Temple's inequality for a Hulthén potential with exponential terms

A particle in three dimensions has H = −∇² + V with V = −4/(e^r − 1) + 2e^(−r) (ħ²/2m = 1). E₀ is its lowest energy. Enclose E₀ from the mean and variance of H in simple states, with a proved bound on the next level.

Bounds are rounded outwards (lower ones down, upper ones up), and energy variances are rounded up. Gaps and percentages come from the rounded numbers as printed.

The ground state has no node, so work among s states. On u = rψ, with u(0) = 0, H acts as −u″ + Vu. Put z = 1 − e^(−r) ∈ (0, 1), so that z′ = 1 − z and V = −4/z + 6 − 2z.

Let E₁ be the bottom of the rest of the spectrum in this sector. The Hulthén potential V₀ = −4/z has levels eₙ = −(4 + (n + 1)²)²/(2n + 2)² while (n + 1)² < 4, and a continuum from −4. Since
  V − V₀ − 4 = 2 − 2z = 2(1 − z) ≥ 0
min–max gives E₁ ≥ −4 + 4 = 0.

If E₁ ≥ ρ, then (H − E₀)(H − ρ) ≥ 0, so a state of mean energy η < ρ and variance σ² gives Temple's bounds η − σ²/(ρ − η) ≤ E₀ ≤ η. Take ρ = 0.

For u = φ = z e^(−7r/5), (H − 6/25)u = (−1/(5z) − 2z)φ. Averaging over the normalized φ², ⟨zⁿ⁺¹⟩/⟨zⁿ⟩ = 5(n + 3)/(5n + 29), so ⟨1/z²⟩ = 228/25, ⟨1/z⟩ = 12/5, ⟨z⟩ = 15/29 and ⟨z²⟩ = 150/493. Then
  (u, (H − 6/25)u) = ⟨−1/(5z) − 2z⟩ = −12/25 − 30/29 = −1098/725
  ‖(H − 6/25)u‖² = ⟨1/(25z²) + 4/5 + 4z²⟩ = 228/625 + 4/5 + 600/493 = 733904/308125
so η = 6/25 − 1098/725 = −924/725 and σ² = 733904/308125 − (1098/725)² < 0.0882. Thus E₀ ≥ −924/725 − 0.0882/(924/725) > −1.344.

So −1.344 ≤ E₀ ≤ −1.274, a gap of 5.4% of the binding energy. Numerically (uncertified) E₀ ≈ −1.2866. On the same scale the lower bound misses it by 4.5%, and the upper by 0.98%. Weinstein's η − σ, which is first order in σ, gives only E₀ ≥ −1.572 for this state.